A Delsarte–Yudin test of the harmonic frame {0, 1, 2, 4, 6, 8} modulo 10 as a ground state of exp(−2r²) on ℂP⁵

N = 10 pure states of a system with 6 levels act as classical particles. Unit vectors x and y have the distance r = √(1 − |⟨x,y⟩|²). The energy E sums exp(−2r²) over all 45 pairs, and E₀ is its minimum. The candidate is the states with amplitudes ω^(ja)/√6, where ω = exp(2πi/10), a runs over 0, 1, 2, 4, 6, 8, and j = 0, …, 9.

Bounds are rounded outwards (lower ones down, upper ones up). Unlike other decimals, differences from a bound (also as percentages) use its printed value.

Among the a, the differences 1, 2, …, 5 modulo 10 occur 2, 5, 2, 5, 2 times. So |Σ ω^(ja)|² = 1, 1, 1, 1, 16 for j = 1, …, 5, and dividing by 36 gives the squared overlaps.

With t = |⟨x,y⟩|², a pair has f(t) = exp(2t − 2). The zonal polynomials of ℂP⁵ are P₁ = (6t − 1)/5, P₂ = (28t² − 14t + 1)/15, P₃ = (120t³ − 108t² + 24t − 1)/35, … Decimals are calculated from unrounded values, and then rounded.
t | partners n | f | P₁ | P₂ | P₃
1/36 | 8 | 0.14307 | −1/6 | 41/972 | −23/1944
4/9 | 1 | 0.32919 | 1/3 | 5/243 | −55/1701
So E/N = ½ Σ n f = 0.7369. The candidate's structure factors S_k = 1 + Σ n P_k are S₁ = 0, S₂ = 110/81, S₃ = 55/63, so it's a 1-design. Any configuration's S_k are sums of squares, and for h = Σ c_k P_k,
2E/N = 10c₀ − h(1) + Σ n (f − h) + Σ_(k≥1) c_k S_k.
A bound needs h ≤ f and c₁, c₂, … ≥ 0.

Interpolating f at its own 1/36, 1/36, 4/9, 4/9 gives Newton coefficients 0.14307, 0.28613, 0.38537, 0.29441, and h = 0.19728 + 0.38742 P₁ + 0.26953 P₂ + 0.08587 P₃. It proves E₀/N ≥ 0.5163, and misses the candidate by (c₂S₂ + c₃S₃)/2 ≈ 0.221.

With S₁ = 0 the 9 partners have the mean t = 2/27, so Jensen's inequality suggests a tangent there. At t = 2/27, f = 0.15695 and f′ = 0.31389, so the tangent is h = 0.18601 + 0.26158 P₁. The slack f − h = (t − 2/27)² f⁽²⁾(ξ)/2 is nonnegative, like every derivative of f. Hence E₀/N ≥ (10c₀ − h(1))/2 ≈ (10 × 0.18601 − 0.44759)/2, and
0.7062 ≤ E₀/N ≤ 0.7369.

These bounds differ by 0.0307, which is 20% of the 0.152 saved over random positions. Of the slack, 8.5% comes from t = 1/36 and 91.5% from t = 4/9. The candidate is not a ground state: numerical descent reaches a verified E/N ≤ 0.7063, which is below the candidate's E/N by 0.0306, or over 99% of the gap. So 0.7062 ≤ E₀/N ≤ 0.7063.